A Delsarte–Yudin test of an eigenspace embedding of the point graph of a generalized quadrangle of order (3, 3) with all antipodes as a ground state of exp(−2r²) on S²³

N = 80 classical particles lie on the unit sphere in ℝ²⁴, and r is the chord between two. The energy E sums exp(−2r²) over all 3160 pairs, and E₀ is its minimum. The candidate is the vertices of the point graph of a generalized quadrangle of order (3, 3), which is distance-regular with intersection array {12, 9; 1, 4}, projected on the eigenspace 2 of its adjacency matrix and normalized, together with their negatives.

Bounds are rounded outwards (lower ones down, upper ones up). Unlike other decimals, differences from a bound (also as percentages) use its printed value.

A vertex has 12, 27 others at graph distances 1, 2. The eigenvalue equation for the inner products t_i at distance i reads 12t₁ = 2, 1 + 2t₁ + 9t₂ = 2t₁, so they are 1/6, −1/9. Their squares sum to 5/3 over all vertices, which confirms the dimension 40/(5/3) = 24. The negatives repeat each count with the opposite sign.

With t = x·y = 1 − r²/2, a pair has f(t) = exp(4t − 4). The zonal polynomials of S²³ are P₁ = t, P₂ = (24t² − 1)/23, P₃ = (26t³ − 3t)/23, P₄ = (728t⁴ − 156t² + 3)/575, … Decimals are calculated from unrounded values, and then rounded.
t | partners n | f | P₂ | P₃ | P₄
−1 | 1 | 0.000335463 | 1 | −1 | 1
−1/6 | 12 | 0.00940356 | −1/69 | 41/2484 | −5/3726
−1/9 | 27 | 0.0117436 | −19/621 | 217/16767 | 311/150903
1/9 | 27 | 0.0285655 | −19/621 | −217/16767 | 311/150903
1/6 | 12 | 0.035674 | −1/69 | −41/2484 | −5/3726
So E/N = ½ Σ n f = 0.814806. The candidate's structure factors S_k = 1 + Σ n P_k are S₁ = 0, S₂ = 0, S₃ = 0, S₄ = 11620/5589, so it's a 3-design. Any configuration's S_k are sums of squares, and for h = Σ c_k P_k,
2E/N = 80c₀ − h(1) + Σ n (f − h) + Σ_(k≥1) c_k S_k.
A bound needs h ≤ f and c₁, c₂, … ≥ 0.

In an ideal 3-design, the 79 partners would have Σt = −1, Σt² = 7/3, Σt³ = −1. Gauss quadrature puts them at the roots of 165t² + 69t − 4, that is at −0.4698, 0.0516, with weights 9.74, 69.26. Let h touch f nearby. The divided differences of f at −7/15, −7/15, 1/15, 1/15 are
order 0: 0.0028323, 0.0028323, 0.023913, 0.023913
order 1: 0.0113292, 0.0395263, 0.095652
order 2: 0.0528696, 0.105236
order 3: 0.0981864
Newton's products expand as
t + 7/15 = 7/15 + P₁
(t + 7/15)² = 467/1800 + (14/15) P₁ + (23/24) P₂
(t + 7/15)²(t − 1/15) = 583/27000 + (317/1170) P₁ + (299/360) P₂ + (23/26) P₃
So h = 0.0239561 + 0.0872768 P₁ + 0.132216 P₂ + 0.0868572 P₃. The slack f − h = (t + 7/15)²(t − 1/15)² f⁽⁴⁾(ξ)/24 is nonnegative, like every derivative of f. Hence E₀/N ≥ (80c₀ − h(1))/2 ≈ (80 × 0.0239561 − 0.330306)/2, and
0.7930 ≤ E₀/N ≤ 0.8149.

These bounds differ by 0.0219, which is 11% of the 0.191 saved over random positions. Of the slack, 42.1% comes from t = −1, 13.2% from t = −1/6, 25.2% from t = −1/9, 5.1% from t = 1/9 and 14.4% from t = 1/6. The candidate is not a ground state: numerical descent reaches a verified E/N ≤ 0.8039, which is below the candidate's E/N by 0.0109, or 50% of the gap. So 0.7930 ≤ E₀/N ≤ 0.8039.

Lower degrees give 0.68 (degree 1, contacts at −0.013) and 0.752 (degree 2, contacts at −1, 0.017).